Levels of the one-dimensional well (1 − 2x²)/(1 + x²)⁴, from integrals of the potential

On the whole line, H = −d²/dx² − g v(x), with v = (1 − 2x²)/(1 + x²)⁴. Write its levels as −κ², with κ₁ > κ₂ > …. Bound κ₁ for g = 3, 10, 22, 40, 80 and 200, using only integrals of v and its derivatives. Relative errors are in brackets.

Bounds are rounded outwards (lower ones down, upper ones up). Percentages come from the printed numbers.

The Faddeev–Zakharov trace identities say that Σκ = I₁ + m₀, Σκ³ = I₃ − 3m₂, Σκ⁵ = I₅ + 5m₄ and Σκ⁷ = I₇ − 7m₆. The I are the Korteweg–de Vries integrals below, and mₙ = −∫₀^∞ kⁿ ln|t(k)| dk/π, where t is the transmission amplitude. Since |t| ≤ 1, the mₙ are moments of a positive measure, and dropping them gives bounds that alternate in direction.

Here v′ = 12x(1 + x)(x − 1)/(1 + x²)⁵ and v″ = −12(1 − 12x² + 7x⁴)/(1 + x²)⁶. Over the whole line, and enclosed in interval arithmetic,
∫v = 3π/16 ≈ 0.5890486
∫v² = 333π/2048 ≈ 0.5108156
∫v³ = 69381π/524288 ≈ 0.41573875
∫v⁴ = 7710333π/67108864 ≈ 0.36094674
∫v′² = 1089π/1024 ≈ 3.341010
∫vv′² = 71451π/131072 ≈ 1.7125697
∫v″² = 35919π/2048 ≈ 55.09906

I₁ = (1/4)∫gv ≈ 0.1472622g
I₃ = (3/16)∫g²v² ≈ 0.09577793g²
I₅ = (5/32)∫(g³v³ − g²v′²/2) ≈ 0.06495918g³ − 0.2610164g²
I₇ = (35/256)∫(g⁴v⁴ − 2g³vv′² + g²v″²/5) ≈ 0.04934819g⁴ − 0.4682808g³ + 1.506615g²

For g ≤ 22 there is exactly one level: I₁ > 0 requires one, a wall at x = 0 removes at most one, and a validated node count finds none on either side of it. So κ₁ lies above I₁ and I₅^(1/5) (if I₅ > 0), and below I₃^(1/3) and I₇^(1/7). Cauchy–Schwarz does better: m₂² ≤ m₀m₄ raises the lower bound, and m₄² ≤ m₂m₆ lowers the upper one. Errors are measured from the middle of the node count's interval.
- g = 3: the four integrals are about 0.441787, 0.862001, −0.595250 and 4.91316. So κ₁ is above 0.441 (45%), and below 0.952 (18%) and 1.256 (55%). Cauchy–Schwarz leaves 0.674 (17%) to 0.865 (6.9%), and node counting gives 0.8091 < κ₁ < 0.8092.
- g = 10: the four integrals are about 1.47262, 9.57779, 38.8575 and 175.863. So κ₁ is above 1.47 (30%) and 2.0791 (0.41%), and below 2.124 (1.7%) and 2.0929 (0.25%). Cauchy–Schwarz leaves 2.0821 (0.27%) to 2.0898 (0.10%), and node counting gives 2.08764 < κ₁ < 2.08765.
- g = 22: the four integrals are about 3.23977, 46.3565, 565.353 and 7303.06. So κ₁ is above 3.23 (9.3%) and 3.5519 (0.24%), and below 3.593 (0.91%) and 3.5640 (0.10%). Cauchy–Schwarz leaves 3.5561 (0.12%) to 3.56122 (0.022%), and node counting gives 3.560452 < κ₁ < 3.560453.

With any number of levels, κ₁³ ≤ I₃, κ₁⁷ ≤ I₇ and κ₁² ≥ I₅/I₃. If κ₁³ has to exceed I₃/2, then κ₁⁵ + (I₃ − κ₁³)^(5/3) ≥ I₅ is stronger.
- g = 40: the four integrals are about 5.89049, 153.245, 3739.76 and 98772.0. So κ₁ is below 5.36 (3.7%) and 5.1704 (0.060%), and above 4.94 (4.4%) and 5.153 (0.28%). As I₁ exceeds the best upper bound, there are at least two levels. Node counting gives 5.16730 < κ₁ < 5.16731, and numerically κ ≈ 5.167 and 2.307, whose cubes make up 98% of I₃.
- g = 80: the four integrals are about 11.7810, 612.979, 31588.6 and 1791180. So κ₁ is below 8.50 (9.5%) and 7.822 (0.73%), and above 7.17 (7.7%) and 7.697 (0.88%). As I₁ exceeds the best upper bound, there are at least two levels. Node counting gives 7.7655 < κ₁ < 7.7656, and numerically κ ≈ 7.766, 5.084 and 1.521, whose cubes make up 98% of I₃.
- g = 200: the four integrals are about 29.4524, 3831.12, 509233 and 7.52711×10⁷. So κ₁ is below 15.7 (21%) and 13.35 (3.1%), and above 11.5 (11%). As I₁ exceeds twice the best upper bound, there are at least three levels. Node counting gives 12.945 < κ₁ < 12.946, and numerically κ ≈ 12.95, 10.37, 7.570 and 4.245, whose cubes make up 99% of I₃.